Valence bonds for a Heisenberg magnet on a square with a triangular roof

Site i has spin sᵢ and spin vector Sᵢ (ħ = 1). Enclose the lowest level E₀ of total spin 1/2, for
  (a) H = S₁·S₂ + 2S₁·S₄ + 2S₁·S₅ + 2S₂·S₃ + 2S₂·S₅ + 2S₃·S₄, with all spins 1/2
  (b) H = S₁·S₂ + S₁·S₄ + S₁·S₅ + S₂·S₃ + S₂·S₅ + S₃·S₄, with all spins 1/2
  (c) H = S₁·S₂ + 2S₁·S₄ + S₁·S₅ + 2S₂·S₃ + S₂·S₅ + 2S₃·S₄, with all spins 1/2
  (d) H = S₁·S₂ + 3S₁·S₄ + 4S₁·S₅ + 3S₂·S₃ + 4S₂·S₅ + 3S₃·S₄, with all spins 1/2

Bounds, including those on percentages, are rounded outwards (lower ones down, upper ones up). Percentages come from the rounded numbers as printed.

(a) Let (i j) be the singlet ↑ᵢ↓ⱼ − ↓ᵢ↑ⱼ, and let the unpaired spin point up. A basis is a = (1 2)(3 4), b = (2 3)(4 5), c = (1 2)(4 5), d = (1 4)(2 3), e = (2 5)(3 4). The operator Tᵢⱼ = ½ − 2Sᵢ·Sⱼ is 1 minus the swap, and crossed bonds reduce by (1 3)(2 4) = (1 2)(3 4) + (1 4)(2 3) and (1 3)↑₂ = (1 2)↑₃ + (2 3)↑₁. It turns a, b, c, d, e into
  T₁₂: 2a, −c, 2c, −a, −a
  T₁₄: −d, −d, a + b + c + d + e, 2d, a + b + c + d + e
  T₁₅: a + e, b + d, −a − b − d − e, b + d, a + e
  T₂₃: −d, 2b, −b, 2d, −b
  T₂₅: −e, −e, a + b + c + d + e, a + b + c + d + e, 2e
  T₃₄: 2a, −e, −a, −a, 2e
Here H = 11/4 + K/2 with K = −T₁₂ − 2T₁₄ − 2T₁₅ − 2T₂₃ − 2T₂₅ − 2T₃₄, and
  Ka = −8a + 4d
  Kb = −6b + c + 4e
  Kc = −6c − 2d − 2e
  Kd = a − 4b − 2c − 12d − 2e
  Ke = −3a − 2c − 2d − 12e

The characteristic polynomial is x⁵ + 44x⁴ + 740x³ + 5904x² + 22224x + 31552 = (x + 4)(x² + 18x + 68)(x² + 22x + 116). The factor x² + 22x + 116 first vanishes at −11 − √5 ≈ −13.24 and x² + 18x + 68 first vanishes at −9 − √13 ≈ −12.61. The lowest root is −11 − √5 ≈ −13.2361. Hence E₀ = −11/4 − √5/2 ≈ −3.8680. The best single pairing, (1 5)(3 4), has −3, so resonance supplies about 22% of E₀.

(b) Here H = 3/2 + K/2 with K = −T₁₂ − T₁₄ − T₁₅ − T₂₃ − T₂₅ − T₃₄, and
  Ka = −5a + 2d
  Kb = −3b + c + 2e
  Kc = −4c − d − e
  Kd = a − 2b − c − 6d − e
  Ke = −a − c − d − 6e

The characteristic polynomial is x⁵ + 24x⁴ + 222x³ + 984x² + 2077x + 1656 = (x² + 10x + 23)(x³ + 14x² + 59x + 72). At x = −7.18 − u, x³ + 14x² + 59x + 72 is −(u³ + 7.54u² + 12.6172u + 0.0326…), which has no zero for u ≥ 0, and at x = −7.17 it has the other sign, about 0.093. The factor x² + 10x + 23 first vanishes at −5 − √2 ≈ −6.41. So the lowest root lies between −7.18 and −7.17. Hence −2.09 ≤ E₀ ≤ −2.085. The best single pairing, (1 5)(3 4), has −3/2, so resonance supplies between 28% and 29% of E₀.

(c) Here H = 9/4 + K/2 with K = −T₁₂ − 2T₁₄ − T₁₅ − 2T₂₃ − T₂₅ − 2T₃₄, and
  Ka = −7a + 4d
  Kb = −5b + c + d + 3e
  Kc = −5c − 2d − 2e
  Kd = 2a − 2b − c − 10d − e
  Ke = −2a − 2c − 2d − 9e

The characteristic polynomial is x⁵ + 36x⁴ + 494x³ + 3220x² + 9977x + 11808 = (x² + 14x + 41)(x³ + 22x² + 145x + 288). At x = −11.74 − u, x³ + 22x² + 145x + 288 is −(u³ + 13.22u² + 41.9228u + 0.188…), and at x = −11.73 it is about 0.23. The factor x² + 14x + 41 first vanishes at −7 − 2√2 ≈ −9.83. So the lowest root lies between −11.74 and −11.73. Hence −3.62 ≤ E₀ ≤ −3.615. The best single pairing, (1 4)(2 3), has −3, so resonance supplies between 17% and 18% of E₀.

(d) Here H = 9/2 + K/2 with K = −T₁₂ − 3T₁₄ − 4T₁₅ − 3T₂₃ − 4T₂₅ − 3T₃₄, and
  Ka = −12a + 6d
  Kb = −10b + c − d + 7e
  Kc = −9c − 3d − 3e
  Kd = −8b − 4c − 20d − 4e
  Ke = −6a − 3c − 3d − 21e

The characteristic polynomial is x⁵ + 72x⁴ + 1968x³ + 25272x² + 151200x + 336960 = (x + 6)(x² + 30x + 180)(x² + 36x + 312). The factor x² + 30x + 180 first vanishes at −15 − 3√5 ≈ −21.71 and x² + 36x + 312 first vanishes at −18 − 2√3 ≈ −21.46. The lowest root is −15 − 3√5 ≈ −21.7082. Hence E₀ = −3 − 3√5/2 ≈ −6.3541. The best single pairing, (1 4)(2 5), has −21/4, so resonance supplies about 17% of E₀.